A spin-8 Bose gas with collision energies 4, 9, 7, 0, 3, 1, 7, 7, 3: bounds for all particle numbers

N bosons of spin f = 8 share one spatial mode, so each has 17 states. With n_F the number of pairs of total spin F = 0, 2, 4, 6, 8, 10, 12, 14, 16,
H = 4 n₀ + 9 n₂ + 7 n₄ + 3 n₈ + n₁₀ + 7 n₁₂ + 7 n₁₄ + 3 n₁₆.
Bound the ground-state energy E_N for every N, and the energy per pair e = lim 2E_N/N².

Bounds are rounded outwards (lower ones down, upper ones up), and the certificate's constant and x_F terms down. Gaps and percentages come from the printed numbers, and pair fractions are rounded to sum to 1.

The energy per pair is linear in the fractions x_F of pairs with each F, and any condensate bounds it from above. In one Zeeman state the x_F are squared Clebsch–Gordan coefficients, and the energies are about 3 for |8⟩, 4.935 for |7⟩, 5.398 for |6⟩, 3.958 for |5⟩, 3.962 for |4⟩, 3.335 for |3⟩, 4.145 for |2⟩, 4.584 for |1⟩ and 4.390 for |0⟩. The lowest has x = (0, 0, 0, 0, 0, 0, 0, 0, 1). Among all superpositions of two Zeeman states, the following have the two lowest interior minima. The state √p |8⟩ + √(1 − p) |−5⟩ has at most 3 p² + 3.9578 (1 − p)² + 4.0382 p(1 − p), which is at most 2.671 at p = 0.664. The state √p |8⟩ + √(1 − p) |−4⟩ has at most 3 p² + 3.9616 (1 − p)² + 4.1850 p(1 − p), which is at most 2.704 at p = 0.673. Varying all 17 amplitudes gives e ≤ 2.539, with x ≈ (0, 0.00027, 0.01875, 0.13554, 0.27594, 0.18906, 0.04432, 0.01730, 0.31882).

For k = 1, …, 16, the rank-k multipole's square, N + 2 Σ R_k(F) n_F with the 6j symbol R_k(F) = 17{8 8 F; 8 8 k}, isn't negative. So G_k = Σ R_k(F) x_F ≥ −1/(N − 1), which tends to 0. Minimizing over the x_F under such conditions bounds e from below. Start from e ≥ 0 at x₆ = 1, and each time impose the violated one that gains most. Only the closest runners-up are named, and bounds come from the unrounded minima.
1. G₁ = (−72 x₀ − 69 x₂ − 62 x₄ − 51 x₆ − 36 x₈ − 17 x₁₀ + 6 x₁₂ + 33 x₁₄ + 64 x₁₆)/72 is −17/24 there. Imposing G₁ ≥ 0 gives e ≥ 1.330, at x₆ = 64/115 and x₁₆ = 51/115. In its place, G₉ (which was −0.22) would give 1.305, G₄ (which was −0.42) would give 0.666 and G₁₃ (which was −0.20) would give 0.500.
2. G₉ = (−17480 x₀ + 5175 x₂ + 690 x₄ − 3915 x₆ + 5084 x₈ − 5309 x₁₀ + 5110 x₁₂ + 2761 x₁₄ + 64 x₁₆)/17480 is −0.123 there. Imposing G₉ ≥ 0 gives e ≥ 1.991, at x₆ ≈ 0.336, x₈ ≈ 0.254 and x₁₆ ≈ 0.410. In its place, G₁₀ (which was −0.051) would give 1.541, G₆ (which was −0.023) would give 1.421 and G₁₃ (which was −0.11) would give 1.367.
3. G₇ = (−511290 x₀ − 27807 x₂ + 214705 x₄ − 106035 x₆ − 79875 x₈ + 162565 x₁₀ − 159159 x₁₂ + 200265 x₁₄ + 16900 x₁₆)/511290 is −0.096 there. Imposing G₇ ≥ 0 gives e ≥ 2.179, at x₆ ≈ 0.1347, x₈ ≈ 0.3166, x₁₀ ≈ 0.2080 and x₁₆ ≈ 0.3407. In its place, G₄ (which was −0.088) would give 2.173.
4. G₁₀ ≈ x₀ − 0.4232 x₂ + 0.212 x₄ − 0.0932 x₆ + 0.0551 x₈ − 0.1218 x₁₀ + 0.343 x₁₂ + 0.0667 x₁₄ + 0.0009 x₁₆ is −0.0201 there. Imposing G₁₀ ≥ 0 gives e ≥ 2.334, at x₀ ≈ 0.0156, x₆ ≈ 0.0723, x₈ ≈ 0.3475, x₁₀ ≈ 0.2323 and x₁₆ ≈ 0.3323. In its place, G₁₁ (which was −0.0041) would give 2.208.
5. G₁₁ = (−78660 x₀ + 38985 x₂ − 29325 x₄ + 25845 x₆ − 25074 x₈ + 19861 x₁₀ + 17561 x₁₂ + 1721 x₁₄ + 16 x₁₆)/78660 is −0.044 there. Imposing G₁₁ ≥ 0 gives e ≥ 2.410, at x₀ ≈ 0.0065, x₆ ≈ 0.0962, x₈ ≈ 0.3002, x₁₀ ≈ 0.2408, x₁₂ ≈ 0.0436 and x₁₆ ≈ 0.3127. In its place, G₅ (which was −0.057) would give 2.409.
6. G₅ = (−65208 x₀ − 28457 x₂ + 18326 x₄ + 24409 x₆ − 8844 x₈ − 21593 x₁₀ + 14586 x₁₂ + 5577 x₁₄ + 10816 x₁₆)/65208 is −0.0293 there. Imposing G₅ ≥ 0 gives e ≥ 2.443, at x₀ ≈ 0.0044, x₄ ≈ 0.0172, x₆ ≈ 0.1195, x₈ ≈ 0.2827, x₁₀ ≈ 0.2105, x₁₂ ≈ 0.0375 and x₁₆ ≈ 0.3282. In its place, G₈ (which was −0.0074) would give 2.429.
7. G₈ = (56810 x₀ − 7475 x₂ − 15755 x₄ + 20065 x₆ − 12219 x₈ + 3133 x₁₀ − 455 x₁₂ + 16393 x₁₄ + 676 x₁₆)/56810 is −0.0038 there. Imposing G₈ ≥ 0 gives e ≥ 2.450, at x₀ ≈ 0.005, x₄ ≈ 0.015, x₆ ≈ 0.122, x₈ ≈ 0.283, x₁₀ ≈ 0.208, x₁₂ ≈ 0.036, x₁₄ ≈ 0.006 and x₁₆ ≈ 0.325.
All 16 now hold. As Σ x_F = 1,
4 x₀ + 9 x₂ + 7 x₄ + 3 x₈ + x₁₀ + 7 x₁₂ + 7 x₁₄ + 3 x₁₆ ≥ 2.4497 + 0.1827 G₁ + 5.37 G₉ + 5.565 G₇ + 12.63 G₁₀ + 0.7873 G₁₁ + 0.9107 G₅ + 1.736 G₈ + 11.0194 x₂,
so for every N, 2.4497 N(N − 1) − 27.1817 N ≤ 2E_N ≤ 2.539 N(N − 1). This certificate is rounded. The unrounded one, which isn't printed, proves the stronger 2.450.

Unrounded, the best condensate has, for k ≤ 8, G₁ ≈ 1.3×10⁻⁶, G₂ ≈ 0.13, G₃ ≈ 0.35, G₄ ≈ 0.013, G₅ ≈ 0.020, G₆ ≈ 0.080, G₇ ≈ 0.00027, G₈ ≈ 0.0021. With its energy rounded up to 2.539, the excess of 0.0893 over 2.4497 comes from the certificate's terms (multiplier times value in the unrounded state), led by 5.37·0.0102 for G₉ (61%), 0.9107·0.0201 for G₅ (20%), 0.7873·0.00779 for G₁₁ (7%), 1.736·0.00214 for G₈ (4%) and 11.0194·0.000272 for x₂ (3%). The other 5% is rounding and smaller terms.

Any q of the bosons have at least the q-particle ground energy, so that energy per pair also bounds e. It can be taken for the plain H, or after subtracting the best multiples of the G_k.
q | levels | e ≥, plain | e ≥, with G_k | gap | time
2 | 9 | 0.000 | 2.450 | 5.0% | 2 ms
3 | 41 | 1.099 | 2.450 | 5.0% | 0.2 s
4 | 177 | 1.736 | 2.450 | 5.0% | 1 s
Gaps are shares of 661/153 − 2.539, the gain over the mean pair energy. So 2.450 ≤ e ≤ 2.539, with the lower bound from the unrounded certificate. With the energy capped at that upper bound, the linear program proves that the optimal condensate has x₀ ≤ 0.011 and a spin per boson, √(72 G₁), of at most 4.21.

At finite N, the bounds on E_N are:
N | ≥ (same certificate) | ≥ (linear program at this N) | ≤ (diagonalization) | ≤ (condensate)
4 | −39.7 | 4.2 | 10.5 | 15.3
5 | −43.5 | 8.6 | 20.2 | 25.4
6 | −44.8 | 14.3 | 30.5 | 38.1
8 | −40.2 | 31.1 | 63.0 | 71.1